Is the ground state in a magnetic field rotationally symmetric?

(a) A particle in the plane has H = −∇² − BL + B²r²/4 + v, with L its angular momentum, B = 1 and v = r⁴/4 + 16/r. Let E(m) be its lowest energy with L = m. Without a field the ground state has m = 0. Prove or refute that it still has.
(b) As in (a), with B = 2.
(c) As in (a), with B = 10.

Bounds are rounded outwards (lower ones down, upper ones up). Differences and percentages come from the rounded numbers as printed.

(a) For ψ = rᵐe^(imθ)f(r) with m ≥ 0, f is a radial function in 2m + 2 dimensions with V = v + B²r²/4 − mB, and E(−m) = E(m) + 2mB.

For m = 1, V = r⁴/4 + r²/4 − 1 + 16/r. Take f = φ = r^(13/2) e^(−5r), so that f′/φ = 13/(2r) − 5. Averaging over the normalized φ², ⟨rⁿ⁺¹⟩/⟨rⁿ⟩ = (n + 17)/10, so ⟨1/r²⟩ = 5/12, ⟨1/r⟩ = 5/8, ⟨r²⟩ = 153/50 and ⟨r⁴⟩ = 2907/250. Then
  kinetic = ⟨25 − 65/r + 169/(4r²)⟩ = 25 − 325/8 + 845/48 = 95/48
  potential = ⟨r⁴/4 + r²/4 − 1 + 16/r⟩ = 2907/1000 + 153/200 − 1 + 10 = 1584/125
and E(1) ≤ 95/48 + 1584/125 = 87907/6000 < 14.66.

For m = 0, V = r⁴/4 + r²/4 + 16/r. For real W(r), integrating ‖ψ′ + Wψ‖² by parts gives H = A†A + U, with A = d/dr + W and U = V + div W − W², where div W = W′ + W/r (it is enough to treat ψ that vanish near r = 0). As A†A ≥ 0, E(0) ≥ inf U, and a number lies under U if the difference can be written with no negative term. With W = br + a, U = r⁴/4 + (1/4 − b²)r² − 2abr + 2b − a² + (a + 16)/r, and inf U is largest near a = −4.29 and b = 2.71. For W = 43r/16 − 17/4,
  div W = 43/8 − 17/(4r) and W² = 1849r²/256 − 731r/32 + 289/16
  U = r⁴/4 − 1785r²/256 + 731r/32 − 203/16 + 47/(4r)
  r(U − 449/30) = r⁵/4 − 1785r³/256 + 731r²/32 − 6637r/240 + 47/4 = (r − 2)²[(r − 4/3)²(r/4 + 157/96) + (1/32)(r − 19/20)² + 653/345600] + 13r³/3840 + r²/480 ≥ 0
so E(0) ≥ 449/30 > 14.96.

So the claim is false. Uncertified, the levels for m = 0 to 3 are 15.068, 14.482, 14.626 and 15.322. The proved E(0) − E(1) ≥ 14.96 − 14.66 = 0.3 is 51% of the numerical difference.

(b) For m = 3, V = r⁴/4 + r² − 6 + 16/r. The state f = e^(−a²r²/2) has ⟨rⁿ⁺²⟩/⟨rⁿ⟩ = (n + 8)/(2a²) and ⟨r⟩ = 35√π/(32a), and kinetic energy 4a². So ⟨H⟩ = 4a² + 5/a⁴ + 4/a² − 6 + 5√π·a, which has a minimum near a = 1.11, and a = 7/6 gives E(3) ≤ 49/9 + 6480/2401 + 144/49 − 6 + 35√π/6 < 15.43.

For m = 0, V = r⁴/4 + r² + 16/r. With W = br + a, U = r⁴/4 + (1 − b²)r² − 2abr + 2b − a² + (a + 16)/r, and inf U is largest near a = −4.12 and b = 2.86. For W = 17r/6 − 49/12,
  div W = 17/3 − 49/(12r) and W² = 289r²/36 − 833r/36 + 2401/144
  U = r⁴/4 − 253r²/36 + 833r/36 − 1585/144 + 143/(12r)
  r(U − 273/16) = r⁵/4 − 253r³/36 + 833r²/36 − 2021r/72 + 143/12 = (r − 13/10)²[(r − 2)²(r/4 + 127/80) + (1/16)(r − 10/3)² + 43r/7605 + 4/585] + 149r³/202800 + 817r²/78000 ≥ 0
so E(0) ≥ 273/16 > 17.06.

So the claim is false. Uncertified, the levels for m = 0 to 5 are 17.206, 15.694, 15.023, 14.962, 15.334 and 16.031. The proved E(0) − E(3) ≥ 17.06 − 15.43 = 1.63 is 73% of the numerical difference.

(c) For m = 5, V = r⁴/4 + 25r² − 50 + 16/r. The state f = e^(−a²r²/2) has ⟨rⁿ⁺²⟩/⟨rⁿ⟩ = (n + 12)/(2a²) and ⟨r⟩ = 693√π/(512a), and kinetic energy 6a². So ⟨H⟩ = 6a² + 21/(2a⁴) + 150/a² − 50 + 63√π·a/16, which has a minimum near a = 2.12, and a = 11/5 gives E(5) ≤ 726/25 + 13125/29282 + 3750/121 − 50 + 693√π/80 < 25.84.

For m = 0, V = r⁴/4 + 25r² + 16/r. With W = ar, U = r⁴/4 + (25 − a²)r² + 2a + 16/r, and inf U is largest near a = 1.94. For W = 2r,
  div W = 4 and W² = 4r²
  U = r⁴/4 + 21r² + 4 + 16/r
  r(U − 3511/96) = r⁵/4 + 21r³ − 3127r/96 + 16 = r(r − 2/3)²(r²/4 + r/3 + 64/3) + (764/27)(r − 3/4)² + 337r/864 + 1/12 ≥ 0
so E(0) ≥ 3511/96 > 36.57.

So the claim is false. Uncertified, the levels for m = 0 to 5 are 43.734, 36.076, 31.647, 28.862, 26.966 and 25.604. The proved E(0) − E(5) ≥ 36.57 − 25.84 = 10.73 is 59% of the numerical difference.